Certified correlations of the spin-½ Heisenberg dimer–plaquette chain

Each cell n ∈ ℤ has spins aₙ, bₙ, cₙ and dₙ of length ½ (ħ = 1), and

H = Σₙ [aₙ·bₙ + aₙ·cₙ + bₙ·dₙ + cₙ·dₙ + 0.75 bₙ·cₙ + 2 dₙ·aₙ₊₁].

Bound the mean of O = dₙ·aₙ₊₁, averaged over n, in every ground state, and then other correlations.

Bounds, including those on probabilities, are rounded outwards (lower ones down, upper ones up). Widths and probabilities come from the printed bounds.

The spectrum of O runs from −0.75 to 0.25. A matrix-product state of bond dimension χ = 48 has energy at most U = −2.2041 per cell. A ground state of H is a trial state for H + tΣₙO, so if that operator's energy is at least L(t), then t⟨O⟩ ≥ L(t) − U.

For t = 0.5, that operator is the sum of the translates of

K = a₂·b₂ + a₂·c₂ + b₂·d₂ + c₂·d₂ + 0.75 b₂·c₂ + 1.25 d₁·a₂ + 1.25 d₂·a₃.

The sectors of K begin at −2.4375 for total spin 0, −2.500 for 1, −0.6875 for 2 and 1.8125 for 3. So ⟨O⟩ ≥ (−2.500 + 2.2041)/0.5 ≥ −0.592.

For t = −1, take

K = a₂·b₂ + a₂·c₂ + b₂·d₂ + c₂·d₂ + 0.75 b₂·c₂ + 0.5 d₁·a₂ + 0.5 d₂·a₃.

The sectors of K begin at −1.843 for total spin 0, −1.923 for 1, −0.714 for 2 and 1.4375 for 3. So ⟨O⟩ ≤ (−1.923 + 2.2041)/(−1) ≤ −0.281.

Averaged over translations, any state's density matrix on the consecutive sites a₁, b₁, c₁, d₁, a₂, b₂, c₂, d₂, a₃, b₃, c₃ (written a₁…c₃) has equal marginals on its first and last seven spins. Minimizing the energy over all such matrices, at round values of t picked with hindsight from the optimization below, gives:

t | L(t) | ⟨O⟩
−1 | −1.905 | ≤ −0.299
−0.5 | −2.033 | ≤ −0.342
−0.2 | −2.1362 | ≤ −0.339
0.2 | −2.3025 | ≥ −0.492
0.5 | −2.445 | ≥ −0.482
1 | −2.813 | ≥ −0.609

With t optimized for each side, and shown rounded, the interval closes as follows. Each row rests on separate certificates, which are not printed. At infinite t, H drops out, which leaves a bound on O alone, such as an end of its spectrum. Widths are fractions of the operator's spectral range.

best cluster tried of each length, by L(0) | L(0) | best t (lower, upper) | ⟨O⟩ | width | time
a₁…a₂ | −2.560 | ∞, −1.42 | −0.75 to −0.230 | 52% | 0.2 s
d₁…a₃ | −2.264 | 0.769, −0.76 | −0.566 to −0.287 | 28% | 0.07 s
a₁…c₂ | −2.264 | 0.769, −0.76 | −0.566 to −0.287 | 28% | 0.1 s
a₁…d₂ | −2.264 | 0.769, −0.76 | −0.566 to −0.287 | 28% | 0.2 s
b₁…b₃ | −2.235 | 0.626, −0.546 | −0.524 to −0.317 | 21% | 0.2 s
b₁…c₃ | −2.219 | 0.43, −0.374 | −0.486 to −0.342 | 14% | 0.4 s
a₁…c₃ | −2.216 | 0.38, −0.337 | −0.480 to −0.349 | 13% | 3 s

Without any U, a₁…c₃ allows −0.75 to 0.25; with U = −1.312 (χ = 1), −0.75 to 0.178; with U = −2.062 (χ = 2), −0.75 to −0.160; with U = −2.191 (χ = 4), −0.507 to −0.317.

The same method bounds other means. The last two columns, from the density matrix that gives L(0) and from the trial state, are uncertified.

operator | spectral range | proved on a₁…c₃ | width | at L(0) | trial state
aₙ·bₙ | 1 | −0.471 to −0.304 | 17% | −0.392 | −0.393
bₙ·cₙ | 1 | 0.174 to 0.25 | 7.6% | 0.250 | 0.250
dₙ·aₙ₊₁ | 1 | −0.480 to −0.349 | 13% | −0.416 | −0.409
cₙ·aₙ₊₁ | 1 | 0.151 to 0.231 | 8.0% | 0.199 | 0.187
aₙ·dₙ | 1 | 0.151 to 0.213 | 6.2% | 0.185 | 0.179
cₙ·bₙ₊₁ | 1 | −0.369 to −0.111 | 26% | −0.239 | −0.210
aₙ·aₙ₊₁ | 1 | −0.186 to −0.076 | 11% | −0.130 | −0.112
aₙ·bₙ₊₁ | 1 | 0.084 to 0.187 | 10% | 0.145 | 0.109
dₙ·aₙ₊₂ | 1 | 0.051 to 0.150 | 9.9% | 0.106 | 0.073

These averages over n have consequences. The spins aₙ and bₙ are entangled for at least some n, as −0.304 < −0.25, the limit for separable states, and form a singlet with mean probability 55.4 to 72.1%. The term 0.75 bₙ·cₙ has a positive mean energy, at least 0.130. The spins dₙ and aₙ₊₁ are entangled for at least some n, as −0.349 < −0.25, and form a singlet with mean probability 59.9 to 73.0%.